Inner projections for two electrons on a 3-sphere

Two electrons on the surface of a 3-sphere in ℝ⁴ have H = −½(∇₁² + ∇₂²) + V, with V = 8/r along the chord r, for unit radius. For a radius of 8 bohr the energy is E/64 hartree. E is the second level of symmetry ¹S, whose states are functions of r alone.

Bounds are rounded outwards (lower ones down, upper ones up). Gaps come from the printed numbers.

Write the state as f(r) times the free state with orbital momenta 0 and 0. On f, H = K + V, and means ⟨…⟩ have the weight r²(4 − r²)^(1/2) on [0, 2]. Here Krᵏ = ¼k(k + 4) rᵏ − k(k + 1) rᵏ⁻², so Kr = −2/r + (5/4)r, Kr² = −6 + 3r² and Kr³ = −12r + (21/4)r³. Its levels are 0, 3, 8, 15, 24, … ⟨Krᵏ⟩ = 0 and ⟨r⟩ = μ = (64/15)/π ≈ 1.358122 give ⟨r⁻¹⟩ = (5/8)μ, ⟨r²⟩ = 2, ⟨r³⟩ = (16/7)μ, ⟨r⁴⟩ = 5, ⟨r⁵⟩ = (128/21)μ, ⟨r⁶⟩ = 14 and ⟨r⁷⟩ = (4096/231)μ.

Schwarz's inequality gives V ≥ |g⟩⟨g|/⟨g²/V⟩ for any g. Choosing g = (K − ε)f makes this weaker repulsion solvable: it lifts as many of K's levels above ε as the quadratic form G = ⟨fg⟩ + ⟨g²/V⟩ has negative directions. Try f = 1 − (1/2)r², with Kf = 3 − (3/2)r² and 1/V = r/8:
⟨f²⟩ = ⟨1 − r² + (1/4)r⁴⟩ = 1 − 2 + 5/4 = 1/4
⟨rf²⟩ = ⟨r − r³ + (1/4)r⁵⟩ = μ − (16/7)μ + (32/21)μ = (5/21)μ.
So G ≈ 0.040420(ε − 3)² − 0.25000(ε − 3), negative from 3.000 to 9.185. K's next level is 8, so this proves only E ≥ 8.

At ε = 10.158, two of three levels must be lifted:
f = 1 + 1.628r − 3.855r² + 1.473r³
g = −3.256/r + 12.972 − 32.178224r + 27.59409r² − 7.229484r³
⟨fg⟩ ≈ −0.4766
⟨g²/V⟩ ≈ 0.2353;
f = 1 − 2.905r + 19.15r² − 10.75r³
g = 5.81/r − 125.058 + 154.87774r − 137.0757r² + 52.761r³
⟨fg⟩ ≈ −184.8785
⟨g²/V⟩ ≈ 184.8679.
G ≈ [[−0.2413, 0.000411], [0.000411, −0.0106]] is negative definite, so E ≥ 10.158. Bazley's projection on 2, 3, 4, 8 and 16 of K's eigenfunctions gives 8.000, 10.1690, 10.1692, 10.1726 and 10.17393.

Building f from the first n of 1, r, r², …, with Rayleigh–Ritz in the same, encloses E. Gaps are relative to V's shift of this level, about 7.17.
n | lower | upper | gap | time
3 | 7.99 | 10.61 | 37% | 10 ms
4 | 10.158 | 10.188 | 0.42% | 20 ms
6 | 10.174341762 | 10.174341809 | 6.6×10⁻⁷% | 20 ms
So 10.174341762 ≤ E ≤ 10.174341809.